Weighted Anderson clusters for a spin-(½, 1, ½, ½) Heisenberg strip with four sites and four triangles per cell

Each cell n ∈ ℤ has spins aₙ, bₙ, cₙ and dₙ of lengths ½, 1, ½ and ½ (ħ = 1), and

H = Σₙ [aₙ·bₙ + bₙ·cₙ + aₙ·cₙ + 0.5 (aₙ·dₙ + dₙ·cₙ₊₁ + cₙ·dₙ + dₙ·aₙ₊₁ + cₙ·aₙ₊₁)].

Bound the ground-state energy per cell, e, by sharing each coupling among its copies in a finite cluster, equally and then optimally.

Gaps come from the printed, rounded bounds.

If the translates of K add up to H, then e is at least K's lowest level. All bounds are verified and rounded outwards. On the consecutive sites c₁, d₁, a₂, b₂, c₂, d₂ (written c₁…d₂), equal shares give

K = a₂·b₂ + b₂·c₂ + a₂·c₂ + (1/2) (a₂·d₂ + d₁·c₂ + d₁·a₂ + c₁·a₂) + (1/4) (c₁·d₁ + c₂·d₂).

The sectors of K begin at −2.0673 for total spin ½ (9 multiplets), −2.055 for 3/2 (10), −0.808 for 5/2 (5) and 1.875 for 7/2 (1). So e ≥ −2.068.

The lowest multiplet has ⟨c₁·d₁⟩ = −0.69 and ⟨c₂·d₂⟩ = −0.17. To first order, moving part of a positive coupling to a copy with a higher mean raises the level. Optimizing and rounding gives

K = a₂·b₂ + b₂·c₂ + a₂·c₂ + 0.5 a₂·d₂ + 0.5 d₁·c₂ + 0.237 c₁·d₁ + 0.263 c₂·d₂ + 0.5 d₁·a₂ + 0.5 c₁·a₂.

The sectors of K begin at −2.06061 for total spin ½, −2.06060 for 3/2, −0.808 for 5/2 and 1.875 for 7/2. So e ≥ −2.061.

Matrix-product states of bond dimension χ give e ≤ −1.950 (χ = 2), −2.018 (χ = 4), −2.0243 (χ = 8) and −2.0247 (χ = 16 to 48). For 11 of the 22 clusters tried, picked by their results, the table has the lower bound with equal shares, that level's total spin, and the bound with optimized shares. A gap is the distance to −2.0247 as a fraction of |e| ≈ 2.0247.

cluster | spins | states | equal shares | total spin | gap | optimized | gap | time
c₁…d₂ | 6 | 96 | −2.068 | ½ | 2.1% | −2.061 | 1.8% | 0.02 s
c₁…a₃ | 7 | 192 | −2.210 | 0 | 9.2% | −2.043 | 0.90% | 0.03 s
a₁…c₂ | 7 | 288 | −2.138 | ½ | 5.6% | −2.132 | 5.3% | 0.03 s
b₁…d₂ | 7 | 288 | −2.14301 | ½ | 5.8% | −2.060 | 1.7% | 0.04 s
d₁…b₃ | 7 | 288 | −2.14301 | ½ | 5.8% | −2.060 | 1.7% | 0.04 s
b₁…a₃ | 8 | 576 | −2.204 | 1 | 8.9% | −2.041 | 0.81% | 0.08 s
a₁…a₃ | 9 | 1152 | −2.163 | ½ | 6.8% | −2.039 | 0.71% | 0.2 s
d₁…d₃ | 9 | 1152 | −2.065 | 3/2 | 2.0% | −2.042 | 0.85% | 0.1 s
c₁…d₃ | 10 | 2304 | −2.073 | 1 | 2.4% | −2.0347 | 0.49% | 0.3 s
c₁…a₄ | 11 | 4608 | −2.133 | ½ | 5.3% | −2.0307 | 0.30% | 0.6 s
b₁…a₄ | 12 | 13824 | −2.115 | 3/2 | 4.5% | −2.0307 | 0.30% | 3 s

So −2.0307 ≤ e ≤ −2.0247. The lower bound comes from the row c₁…a₄, by a separate certificate that is not printed. Optimized, c₁…d₂ already beats the −2.065 of nine spins with equal shares. The cluster a₁…c₂, which cuts d₀·c₁, d₀·a₁, c₀·a₁ on the left and a₂·d₂, c₂·d₂, c₂·a₃ on the right, leaves an optimized gap of 0.1073, which is 5.9 times the 0.0183 of c₁…a₃, which cuts b₁·c₁, a₁·c₁, a₁·d₁, d₀·c₁ on the left and a₃·b₃, a₃·c₃, a₃·d₃, d₂·c₃ on the right. On c₁…d₃ optimizing gains 0.0383. With the rest kept equal, reweighting aₙ·bₙ, bₙ·cₙ and aₙ·cₙ alone recovers 20% of the unrounded gain; aₙ·dₙ, dₙ·cₙ₊₁, cₙ·dₙ, dₙ·aₙ₊₁ and cₙ·aₙ₊₁ alone, 92% (separate gains need not add up).

On b₁…a₄, the rounded shares below, listed from left to right, prove e ≥ −2.035. This cluster's −2.0307 in the table above uses the shares before rounding. At the optimum, some state of the lowest level gives all copies of a term one mean. The means are uncertified.

term | copies' means at equal shares | new shares | common mean at the optimum | trial state
aₙ·bₙ | −0.94, −0.96 | 0.54, 0.46 | −0.904 | −0.909
bₙ·cₙ | −0.98, −0.77, −0.81 | 0, 0.47, 0.53 | −0.904 | −0.909
aₙ·cₙ | 0.21, 0.21 | 0.5, 0.5 | 0.242 | 0.243
aₙ·dₙ | −0.22, −0.17 | 0.29, 0.21 | −0.252 | −0.239
dₙ·cₙ₊₁ | −0.41, −0.37 | 0.21, 0.29 | −0.252 | −0.239
cₙ·dₙ | −0.17, −0.21, −0.08 | 0.06, 0.23, 0.21 | −0.207 | −0.209
dₙ·aₙ₊₁ | −0.16, −0.12, −0.71 | 0.21, 0.24, 0.05 | −0.207 | −0.209
cₙ·aₙ₊₁ | −0.01, −0.02, 0.08 | 0.13, 0.24, 0.13 | −0.012 | −0.005

Periodic rings have the uncertified energies per cell −2.0168 for 2 cells (above [−2.0307, −2.0247]) and −2.0238 for 3 (above).

With coupling J on aₙ·dₙ, dₙ·cₙ₊₁, cₙ·dₙ, dₙ·aₙ₊₁ and cₙ·aₙ₊₁, the cluster c₁…d₂ has these rounded best shares. The upper bounds use χ ≤ 16.

J | equal-share bound | shares of cₙ·dₙ | e ≥ | e ≤
0.25 | −1.876 | 0.07, 0.18 | −1.8417 | −1.8316
0.75 | −2.377 | 0.45, 0.3 | −2.350 | −2.269
1 | −2.741 | 0.65, 0.35 | −2.681 | −2.540
1.5 | −3.536 | 1.1, 0.4 | −3.409 | −3.123